Two electrons in a plane and a fixed charge of 1.5, odd under reflection: a lower bound from the local energy, built term by term

Electrons 1 and 2 move in the xy plane around a fixed nucleus of charge 1.5. Their distances from it are a and b, and from each other u, and ∇ acts on the coordinates of both. E is the lowest level with orbital angular momentum 0 whose spatial wave function is odd under y → −y. In atomic units
  H = −∇²/2 + V, with V = −3/(2a) − 3/(2b) + 1/u.
A large variational calculation gives E ≈ −0.638756 (computed), and the continuum for this symmetry starts at −0.5 (the symmetry rules out s orbitals). The task is to prove a lower bound without a basis set.

The configurations are |a − b| ≤ u ≤ a + b. The cosines of the triangle's angles at 1, 2 and the nucleus are c₁ = (a² + u² − b²)/(2au), c₂ = (b² + u² − a²)/(2bu) and c = (a² + b² − u²)/(2ab). The Cartesian coordinates x₁, y₁, x₂, y₂ are measured from the nucleus. The lowest state is unique and has no nodes beyond those that its symmetry forces, so it is χ times a function of a, b and u that is symmetric in a and b, where χ = x₁y₂ − y₁x₂. As ∇²χ = 0, ∇²(χf) = χΔf, where Δf = ∇²f + 2∇χ·∇f/χ. Then
  |∇a|² = 1, |∇b|² = 1, |∇u|² = 2, ∇a·∇b = 0, ∇a·∇u = c₁, ∇b·∇u = c₂, Δa = 3/a, Δb = 3/b, Δu = 6/u.

The local energy of φ = χ exp(−S) is
  W = Hφ/φ = V + ΔS/2 − |∇S|²/2.
For any state ψ of this form, integration by parts gives ⟨ψ|H − W|ψ⟩ = ∫|∇ψ − ψ∇φ/φ|²/2 ≥ 0, so E ≥ inf W (Barta's inequality). Here S must be finite inside the region. It may have cusps, but no kink across a surface, which would add a delta function to W. W is concave in the coefficients of S, so optimizing them is a convex problem with one constraint for each configuration, and only a few constraints are active. Adding a multiple of f to S changes W at the rate Δf/2 − ∇S·∇f. It can raise the best bound by at most its coefficient times the sum of these rates, weighted by the active constraints' Lagrange multipliers. Limits are for ε → 0⁺. Where W diverges, the constraint is that its leading coefficient is not negative, and the rates are those of that coefficient. The rates use the printed coefficients. Multipliers and optimized values are only computed. The multipliers add up to 1, apart from those where W diverges, and negligible ones are left out. “Proved” means that W ≥ the bound, with its denominators cleared, was verified rigorously for all configurations by Bernstein subdivision. Proved bounds are rounded down, and the gaps and their percentages come from the bounds and E as printed.

Start with S = α(a + b) + βu, for which
  W = 3(α − 1)/(2a) + 3(α − 1)/(2b) + (3β + 1)/u − α² − β² − αβc₁ − αβc₂.
With β = 0 and α = 1, E ≥ −1 is proved, which leaves a gap of 0.36 to the computed E.
At the optimum, the active constraints are:
  (1) a = 1/ε + 2, b = 2, u = 1/ε (electron 1 far away, in line on the same side of the nucleus): W → −α² − β² + 3α/4 − 3/4, multiplier 1
  (2) a = 2 + ε, b = ε, u = 2 (electron 2 at the nucleus, in line on the same side of the nucleus): εW → 3α/2 − 3/2, multiplier 0.83
Constraint (1) lies on a = 1/ε + b, u = 1/ε, where
  W → 3(α − 1)/(2b) − (α + β)²/2 − (α − β)²/2.

Each new term comes from a scan of simple ones, with constants sized from the variational wave function. Every candidate in turn is added, with all the coefficients roughly optimized, and one is picked by how much of the gap it closes, with a penalty for a long Δf. The other candidates shown are sampled afterwards, favouring those that gain, but leaving out any that beat it or nearly tie. Pairs of the candidates shown are tried too, though some may be skipped. A pair is kept only if it looks clearly better than those tried that include the term picked and have no tiny coefficient. The search also tries dropping a term that it added earlier, or changing any constant in it. These tries are reported only when they are adopted.

Round 1. About 120 candidates are tried for a term γf, including these:
  f = ln(30 + a + b + u), Δf = 3/(a(30 + a + b + u)) + 3/(b(30 + a + b + u)) + 6/(u(30 + a + b + u)) − 2(2 + c₁ + c₂)/(30 + a + b + u)².
  f = ln(10 + a) + ln(10 + b), Δf = 3/(a(10 + a)) − 1/(10 + a)² + 3/(b(10 + b)) − 1/(10 + b)².
  f = b(a − u)/(2 + a + u) + a(b − u)/(2 + b + u).
  f = b²/(a + u) + a²/(b + u), Δf = 8/(a + u) − 3b²/(a(a + u)²) − 6b²/(u(a + u)²) − 4bc₂/(a + u)² + 2b²(3 + 2c₁)/(a + u)³ + 8/(b + u) − 3a²/(b(b + u)²) − 6a²/(u(b + u)²) − 4ac₁/(b + u)² + 2a²(3 + 2c₂)/(b + u)³.
  f = b²/(5 + a + u) + a²/(5 + b + u).
The rates are left out, because not all their weighted sums are reliable.
With all the coefficients optimized again:
  f | best γ | bound
  ln(30 + a + b + u) | no gain (meaning under about 1% of what is left to gain)
  ln(10 + a) + ln(10 + b) | 11 | −0.73
  b(a − u)/(2 + a + u) + a(b − u)/(2 + b + u) | no gain
  b²/(a + u) + a²/(b + u) | −0.081 | −0.81
  b²/(5 + a + u) + a²/(5 + b + u) | −0.20 | −0.90
Keep ln(10 + a) + ln(10 + b), so that S = α(a + b) + βu + γ(ln(10 + a) + ln(10 + b)).
With γ = 10, β = −0.05 and α = 0.09, E ≥ −0.737 is proved, which leaves a gap of 0.098.
At the optimum, the active constraints are:
  (1) a = 2.1, b = 2, u = 4.1 (in line on opposite sides of the nucleus): multiplier 0.51
  (2) a = 6.1, b = 0.9, u = 5.2 (in line on the same side of the nucleus): multiplier 0.49
Constraint (1) lies on a = 0.5u + 0.5ℓ, b = 0.5u − 0.5ℓ for some ℓ, where
  W = (3β + 1)/u + 3γ/((10 + 0.5u + 0.5ℓ)(u + ℓ)) − γ/(2(10 + 0.5u + 0.5ℓ)²) + 6γ/((20 + u − ℓ)(u − ℓ)) − 2γ/(20 + u − ℓ)² + 3(α − 1)/(u + ℓ) + 3(α − 1)/(u − ℓ) − (α + β + γ/(10 + 0.5u + 0.5ℓ))²/2 − (α + β + 2γ/(20 + u − ℓ))²/2.

Round 2. About 110 candidates are tried for a term δf, including these:
  f = b²/(2 + a + u) + a²/(2 + b + u).
  f = (a − b)²/(20 + a + b)³, Δf = 6(a − b)/(a(20 + a + b)³) − 6(a − b)/(b(20 + a + b)³) + 4/(20 + a + b)³ − 9(a − b)²/(a(20 + a + b)⁴) − 9(a − b)²/(b(20 + a + b)⁴) + 24(a − b)²/(20 + a + b)⁵.
  f = b²/(a + u) + a²/(b + u).
  f = b²/(20 + a + u) + a²/(20 + b + u).
With all the coefficients optimized again:
  f | rates at (1), (2) | weighted sum | best δ | bound
  b²/(2 + a + u) + a²/(2 + b + u) | 0.21, −1.3 | −0.53 | −0.18 | −0.681
  (a − b)²/(20 + a + b)³ | 0.00014, −0.00045 | −0.00015 | −130 | −0.721
  b²/(a + u) + a²/(b + u) | 0.36, −2.2 | −0.89 | −0.12 | −0.687
  b²/(20 + a + u) + a²/(20 + b + u) | 0.038, −0.19 | −0.074 | −0.19 | −0.723
Keep b²/(2 + a + u) + a²/(2 + b + u), so that S = α(a + b) + βu + γ(ln(10 + a) + ln(10 + b)) + δ(b²/(2 + a + u) + a²/(2 + b + u)).
With δ = −0.17, γ = 3, β = −0.135 and α = 0.7, E ≥ −0.683 is proved, which leaves a gap of 0.044.
At the optimum, the active constraints are:
  (1) a = 3.83, b = 1.17, u = 3.85 (82° apart as seen from the nucleus): multiplier 0.95
  (2) a = 1/ε + 3, b = 3, u = 1/ε + 6 (electron 1 far away, in line on opposite sides of the nucleus): multiplier 0.05
Constraint (2) lies on a = 1/ε + 0.5ℓ, b = 0.5ℓ, u = 1/ε + ℓ for some ℓ, where
  W → 3(α − δ − 1)/ℓ − (α + β + δ)²/2 + 3γ/(ℓ(10 + 0.5ℓ)) − γ/(2(10 + 0.5ℓ)²) − (α + β − 2δ + γ/(10 + 0.5ℓ))²/2.

Round 3. About 110 candidates are tried for a term ηf, including these:
  f = (a − u)²/(20 + a + u) + (b − u)²/(20 + b + u).
  f = u²/(3 + a + b + u), Δf = 16/(3 + a + b + u) − 3u²/(a(3 + a + b + u)²) − 3u²/(b(3 + a + b + u)²) − 2u(7 + 2c₁ + 2c₂)/(3 + a + b + u)² + 4u²(2 + c₁ + c₂)/(3 + a + b + u)³.
  f = u², Δf = 16. It makes ε²W → −4η² at a = 1/ε + 2, b = 2, u = 1/ε, so η = 0.
  f = (a − u)²/(2 + a + u) + (b − u)²/(2 + b + u).
With all the coefficients optimized again:
  f | rates at (1), (2) | weighted sum | best η | bound
  (a − u)²/(20 + a + u) + (b − u)²/(20 + b + u) | 0.083, 0.38 | 0.098 | 0.052 | −0.677
  u²/(3 + a + b + u) | 0.090, −0.89 | 0.041 | 0.33 | −0.668
  (a − u)²/(2 + a + u) + (b − u)²/(2 + b + u) | 0.21, 0.38 | 0.22 | 0.085 | −0.663
Keep (a − u)²/(2 + a + u) + (b − u)²/(2 + b + u), so that S = α(a + b) + βu + γ(ln(10 + a) + ln(10 + b)) + δ(b²/(2 + a + u) + a²/(2 + b + u)) + η((a − u)²/(2 + a + u) + (b − u)²/(2 + b + u)).
With η = 0.084, δ = −0.23, γ = 4, β = −0.223 and α = 0.69, E ≥ −0.664 is proved, which leaves a gap of 0.025.
At the optimum, the active constraints are:
  (1) a = 3.78, b = 1.19, u = 3.89 (86° apart as seen from the nucleus): multiplier 0.88
  (2) a = 1/ε + 1.55, b = 1.55, u = 1/ε + 3.1 (electron 1 far away, in line on opposite sides of the nucleus): multiplier 0.09
  (3) a = 4, b = 2.5, u = 1.5 (in line on the same side of the nucleus): multiplier 0.03

Round 4. About 110 candidates are tried for a term ζf, including these:
  f = a²/(3 + a + b + u) + b²/(3 + a + b + u).
  f = b²/(a + u) + a²/(b + u).
  f = a²/(30 + a + b + u) + b²/(30 + a + b + u).
  f = (a − u)²/(20 + a + u) + (b − u)²/(20 + b + u).
  f = ln(50 + u²), Δf = 16/(50 + u²) − 8u²/(50 + u²)².
  f = ln(5 + u²), Δf = 16/(5 + u²) − 8u²/(5 + u²)².
With all the coefficients optimized again:
  f | rates at (1), (2), (3) | weighted sum | best ζ | bound
  a²/(3 + a + b + u) + b²/(3 + a + b + u) | −0.0018, 0.15, −0.62 | −0.0067 | −0.21 | −0.6620
  b²/(a + u) + a²/(b + u) | −0.016, 0.92, −2.9 | −0.018 | no gain
  a²/(30 + a + b + u) + b²/(30 + a + b + u) | 0.012, 0.15, −0.098 | 0.021 | 0.087 | −0.6620
  (a − u)²/(20 + a + u) + (b − u)²/(20 + b + u) | 0.072, −1.0, −0.58 | −0.044 | −0.013 | −0.6630
  ln(50 + u²) | 0.020, 0, 0.19 | 0.023 | 0.28 | −0.6590
  ln(5 + u²) | −0.038, 0, 1.2 | 0.0026 | no gain
Keep ln(50 + u²), so that S = α(a + b) + βu + γ(ln(10 + a) + ln(10 + b)) + δ(b²/(2 + a + u) + a²/(2 + b + u)) + η((a − u)²/(2 + a + u) + (b − u)²/(2 + b + u)) + ζ ln(50 + u²).
With ζ = 0.3, η = 0.07, δ = −0.25, γ = 3, β = −0.254 and α = 0.77, E ≥ −0.66 is proved, which leaves a gap of 0.021.
At the optimum, the active constraints are:
  (1) a = 5.46, b = 1.19, u = 5.95 (109° apart as seen from the nucleus): multiplier 0.6
  (2) a = 2.73, b = 1.26, u = 2.34 (59° apart as seen from the nucleus): multiplier 0.37
  (3) a = 1/ε + 2.5, b = 2.5, u = 1/ε + 5 (electron 1 far away, in line on opposite sides of the nucleus): multiplier 0.03

Round 5. About 100 candidates are tried for a term κf, including these:
  f = (a − u)²/(2 + a + u)² + (b − u)²/(2 + b + u)².
  f = ln(20 + (a − b)²), Δf = 6(a − b)/(a(20 + (a − b)²)) − 6(a − b)/(b(20 + (a − b)²)) + 4/(20 + (a − b)²) − 8(a − b)²/(20 + (a − b)²)².
  f = (a − u)/(5 + a + u) + (b − u)/(5 + b + u).
  f = ln(1 + a) + ln(1 + b), Δf = 3/(a(1 + a)) − 1/(1 + a)² + 3/(b(1 + b)) − 1/(1 + b)².
  f = (a − u)/(2 + a + u) + (b − u)/(2 + b + u).
With all the coefficients optimized again:
  f | rates at (1), (2), (3) | weighted sum | best κ | bound
  (a − u)²/(2 + a + u)² + (b − u)²/(2 + b + u)² | −0.038, 0.13, 0 | 0.025 | 0.060 | −0.6579
  ln(20 + (a − b)²) | −0.14, 0.032, 0 | −0.072 | −0.16 | −0.6518
  (a − u)/(5 + a + u) + (b − u)/(5 + b + u) | 0.069, −0.16, 0 | −0.018 | −0.29 | −0.6554
  ln(1 + a) + ln(1 + b) | −0.030, −0.070, −0.19 | −0.050 | −0.087 | −0.6555
  (a − u)/(2 + a + u) + (b − u)/(2 + b + u) | 0.080, −0.21, 0 | −0.030 | −0.16 | −0.6554
Keep ln(20 + (a − b)²), so that S = α(a + b) + βu + γ(ln(10 + a) + ln(10 + b)) + δ(b²/(2 + a + u) + a²/(2 + b + u)) + η((a − u)²/(2 + a + u) + (b − u)²/(2 + b + u)) + ζ ln(50 + u²) + κ ln(20 + (a − b)²).
With κ = −0.16, ζ = 0.4, η = 0.06, δ = −0.2, γ = 2, β = −0.245 and α = 0.822, E ≥ −0.6523 is proved, which leaves a gap of 0.014.
At the optimum, the active constraints are:
  (1) a = 9.67, b = 1.42, u = 9.9 (95° apart as seen from the nucleus): multiplier 0.4
  (2) a = 1.55, b = 1.55, u = 3.1 (in line on opposite sides of the nucleus): multiplier 0.32
  (3) a = 2.95, b = 1.3, u = 2.22 (45° apart as seen from the nucleus): multiplier 0.28

Round 6. About 90 candidates are tried for a term νf, including these:
  f = 1/(5 + a + b), Δf = −3/(a(5 + a + b)²) − 3/(b(5 + a + b)²) + 4/(5 + a + b)³.
  f = abu/(3 + a + b + u)³.
  f = ln(30 + a²) + ln(30 + b²), Δf = 8/(30 + a²) − 4a²/(30 + a²)² + 8/(30 + b²) − 4b²/(30 + b²)².
  f = (a − u)/(2 + a + u) + (b − u)/(2 + b + u).
  f = ln(2 + a + u) + ln(2 + b + u), Δf = 3/(a(2 + a + u)) + 6/(u(2 + a + u)) − (3 + 2c₁)/(2 + a + u)² + 3/(b(2 + b + u)) + 6/(u(2 + b + u)) − (3 + 2c₂)/(2 + b + u)².
  f = (a − b)²/(10 + u), Δf = 6(a − b)/(a(10 + u)) − 6(a − b)/(b(10 + u)) + 4/(10 + u) − 6(a − b)²/(u(10 + u)²) + 4(a − b)(c₂ − c₁)/(10 + u)² + 4(a − b)²/(10 + u)³.
With all the coefficients optimized again:
  f | rates at (1), (2), (3) | weighted sum | best ν | bound
  1/(5 + a + b) | 0.0019, −0.0029, 0.0025 | 0.00053 | 0.62 | −0.6516
  abu/(3 + a + b + u)³ | −0.00027, −0.0013, −0.0015 | −0.00094 | −4.9 | −0.6485
  ln(30 + a²) + ln(30 + b²) | −0.037, 0.094, 0.034 | 0.025 | 0.45 | −0.6473
  (a − u)/(2 + a + u) + (b − u)/(2 + b + u) | 0.017, 0.20, −0.34 | −0.024 | −0.063 | −0.6510
  ln(2 + a + u) + ln(2 + b + u) | −0.086, −0.21, 0.34 | −0.0064 | no gain
  (a − b)²/(10 + u) | −0.23, 0.15, 0.051 | −0.030 | −0.027 | −0.6514
Keep ln(30 + a²) + ln(30 + b²), so that S = α(a + b) + βu + γ(ln(10 + a) + ln(10 + b)) + δ(b²/(2 + a + u) + a²/(2 + b + u)) + η((a − u)²/(2 + a + u) + (b − u)²/(2 + b + u)) + ζ ln(50 + u²) + κ ln(20 + (a − b)²) + ν(ln(30 + a²) + ln(30 + b²)).
With ν = 0.4, κ = −0.16, ζ = 0.41, η = 0.068, δ = −0.221, γ = 3.55, β = −0.2533 and α = 0.66, E ≥ −0.6477 is proved, which leaves a gap of 0.0089.

So far, S = 0.66(a + b) − 0.2533u + 3.55(ln(10 + a) + ln(10 + b)) − 0.221(b²/(2 + a + u) + a²/(2 + b + u)) + 0.068((a − u)²/(2 + a + u) + (b − u)²/(2 + b + u)) + 0.41 ln(50 + u²) − 0.16 ln(20 + (a − b)²) + 0.4(ln(30 + a²) + ln(30 + b²))
gives E ≥ −0.6477. The gap is 2.5% of the first one, and 6.4% of the binding energy. Optimized, all the terms give −0.6473, and leaving out one that was added earlier would give:
  without ln(10 + a) + ln(10 + b): −0.759
  without b²/(2 + a + u) + a²/(2 + b + u): −0.708
  without (a − u)²/(2 + a + u) + (b − u)²/(2 + b + u): −0.664
  without ln(50 + u²): −0.6548
  without ln(20 + (a − b)²): −0.6550

The search went further. Those steps are left out, as each gained little or was not proved, but they did lead to a better bound. The best one proved is E ≥ −0.6469, which leaves a gap of 0.0081, and comes from
  S = 0.602(a + b) − 0.2496u + 3.6(ln(10 + a) + ln(10 + b)) − 0.22(b²/(2 + a + u) + a²/(2 + b + u)) + 0.06((a − u)²/(2 + a + u) + (b − u)²/(2 + b + u)) + 0.43 ln(50 + u²) − 0.19 ln(20 + (a − b)²) + 0.6(ln(30 + a²) + ln(30 + b²)) + 0.16 ln(2 + a + b).